First hole band in a continuum model of alternately twisted trilayer WSe₂ at 2.5°

Take a moiré period of 7.6 nm and a mass of 0.43 mₑ, rounded so that a wave p = (h, j), in reciprocal vectors 60° apart, costs 81|p|² = 81(h² + hj + j²) meV. Summing over g = (1, 0), (−1, 1), (0, −1), and with illustrative couplings, one valley's holes see −16 Σ cos(g·r + 145°) in layer 1, −32 Σ cos(g·r − 145°) in layer 2 and −16 Σ cos(g·r + 145°) in layer 3. Tunnelling out of layer 2 multiplies by −6 Σ exp(iq·r), over q = (−1/3, −1/3), (2/3, −1/3), (−1/3, 2/3). Bloch vector k has p = k + G + K in layers 1 and 3 and k + G − K in layer 2, with K = (1/3, 1/3). G is any reciprocal vector. With bands E₁(k) ≤ E₂(k) ≤ …, bound the first one's width W and the gap Δ = min E₂ − max E₁, and test whether the band is topological.

Bounds not marked as approximate are rounded outwards (lower ones down, upper ones up), scaled squared distances up and margins down. Percentages and bounds on W and Δ come from the printed numbers.

The potential is at least −87.1 and the tunnelling at most 25.5 in norm, so H ≥ 81|p|² − 112.6. Using that on the waves beyond a cutoff, in the Schur complement, gives a lower matrix to set against Ritz's. At Γ and ±K, combine each wave with its turns by 120°, which takes (1, 0) to (−1, 1), and by 240°, weighted by 1, ωᵐ and ω²ᵐ, with ω = exp(2πi/3). H conserves this rotation index m, and the waves with |p|² ≤ 1/3 give these small matrices:

k | m | layer: diagonal entry | size of coupling | lowest level ≤ | with more waves
Γ | 0 | 1: 27 − 16 cos 145° ≈ 40.11; 2: 27 − 32 cos 145° ≈ 53.21; 3: 27 − 16 cos 145° ≈ 40.11 | 12, 12 | 28.47 | [25.25, 25.26]
Γ | 1 | 1: 27 − 16 cos 265° ≈ 28.39; 2: 27 − 32 cos 265° ≈ 29.79; 3: 27 − 16 cos 265° ≈ 28.39 | 6, 6 | 20.58 | [17.01, 17.02]
Γ | 2 | 1: 27 − 16 cos 25° ≈ 12.50; 2: 27 − 32 cos 25° ≈ −2.00; 3: 27 − 16 cos 25° ≈ 12.50 | 6, 6 | −5.91 | [−14.45, −14.44]
K | 0 | 1: 27 − 16 cos 145° ≈ 40.11; 2: 0; 3: 27 − 16 cos 145° ≈ 40.11 | 6√3, 6√3 | −4.80 | [−21.36, −21.35]
K | 1 | 1: 27 − 16 cos 25° ≈ 12.50; 3: 27 − 16 cos 25° ≈ 12.50 | 0 | 12.50 | [8.08, 8.09]
K | 2 | 1: 27 − 16 cos 265° ≈ 28.394; 3: 27 − 16 cos 265° ≈ 28.394 | 0 | 28.40 | [24.50, 24.51]
−K | 0 | 1: 0; 2: 27 − 32 cos 145° ≈ 53.21; 3: 0 | 6√3, 6√3 | −3.78 | [−8.05, −8.04]
−K | 1 | 2: 27 − 32 cos 25° ≈ −2.00 | – | −2.00 | [−13.78, −13.77]
−K | 2 | 2: 27 − 32 cos 265° ≈ 29.79 | – | 29.79 | [23.63, 23.64]

In the whole zone |k| ≤ 1/√3, and one lower matrix serves for all levels below 11 if the omitted waves lie higher:

waves | omitted waves at least | upper − lower for E₁ and E₂ at the corners
36 | 81(√(13/3) − 1/√3)² − 112.6 ≈ 71 | up to about 4.1
63 | 81(√(19/3) − 1/√3)² − 112.6 ≈ 192 | up to about 0.13
108 | 81(√(31/3) − 1/√3)² − 112.6 ≈ 451 | up to about 0.0011

The rotations and a mirror with complex conjugation leave 1/6 of the zone, a triangle with corners Γ = (0, 0), K′ = (2/3, −1/3) and K = (1/3, 1/3) (K′ is equivalent to −K). Cut it into cells, and let μ ≤ E₁ be the lower matrix's least eigenvalue. For any point c, μ − 81|k − c|² is concave in k, so its least value at the corners bounds the whole cell. With rounded entries, four triangles give E₁ ≥ −23.85:

corners | μ there | c | 81 × squared distance to c | least difference
Γ, (1/3, −1/6), (1/6, 1/6) | −14.45, −15.19, −17.99 | (0.18, 0.07) | 4.05, 3.51, 0.67 | −18.70
(1/6, 1/6), (1/3, −1/6), K | −17.99, −15.19, −21.36 | (0.33, 0.16) | 2.08, 8.56, 2.49 | −23.85
(1/3, −1/6), (1/2, 0), K | −15.19, −17.94, −21.36 | (0.33, 0.16) | 8.56, 2.22, 2.49 | −23.85
(1/3, −1/6), K′, (1/2, 0) | −15.19, −13.78, −17.94 | (0.47, −0.06) | 3.62, 4.84, 0.52 | −18.81

From above, freeze each cell's lowest state at its centre. Its energy is convex in k, so the corners prove E₁ ≤ −8.90:

corners | frozen state's energy there
Γ, (1/3, −1/6), (1/6, 1/6) | −11.47, −12.98, −14.90
(1/6, 1/6), (1/3, −1/6), K | −17.55, −8.95, −18.16
(1/3, −1/6), (1/2, 0), K | −8.90, −17.50, −18.21
(1/3, −1/6), K′, (1/2, 0) | −12.86, −10.73, −14.93

E₂ is bounded from below like E₁, after adding to the lower matrix a large multiple of the projector on the centre's lowest state, which has rank one. Conversely, E₁ ≤ −21.358 at K, E₁ ≥ −13.771 at K′ and E₂ ≤ −8.043 at K′, so Δ ≤ 5.728 and W ≥ 7.587. The slack is the distance to that, as a share of it. Now bisect the worst cell repeatedly, each half keeping its parent's bound if that is better. Here the corner values and distances aren't rounded.

triangles, at most | min E₁ ≥ | max E₁ ≤ | min E₂ ≥ | W ≤ | slack | time
4 | −23.81 | −8.90 | −8.30 | 14.91 | 97% | 0.3 s
16 | −21.38 | −12.99 | −8.05 | 8.39 | 11% | 1.3 s
64 | −21.374 | −13.769 | −8.044 | 7.605 | 0.24% | 1.9 s

So 7.587 ≤ W ≤ 7.605 and 5.725 ≤ Δ ≤ 5.728 meV. The band is isolated, with Δ/W ≥ 0.75, and has m = 2, 0 and 1 at Γ, K and −K. Up to sign, their sum is the Chern number modulo 3, so that is a multiple of 3, perhaps zero.

As the phase varies from its 145°, these are the lowest state's m and the least margin by which it lies below the next:

phase | Γ | K | −K
10° | 0, by 36 | 0, by 40 | 0, by 25
40° | 0, by 30 | 0, by 37 | 0, by 18
70° | 2, by 0.21 | 0, by 32 | 0, by 9.2
100° | 2, by 24 | 0, by 30 | 1, by 5.7
130° | 2, by 26 | 0, by 30 | 1, by 9.0
160° | 2, by 19 | 0, by 28 | 0, by 0.41

So bands 1 and 2 touch at Γ between 40 and 70°, and at −K between 70 and 100°, and at −K between 130 and 160°.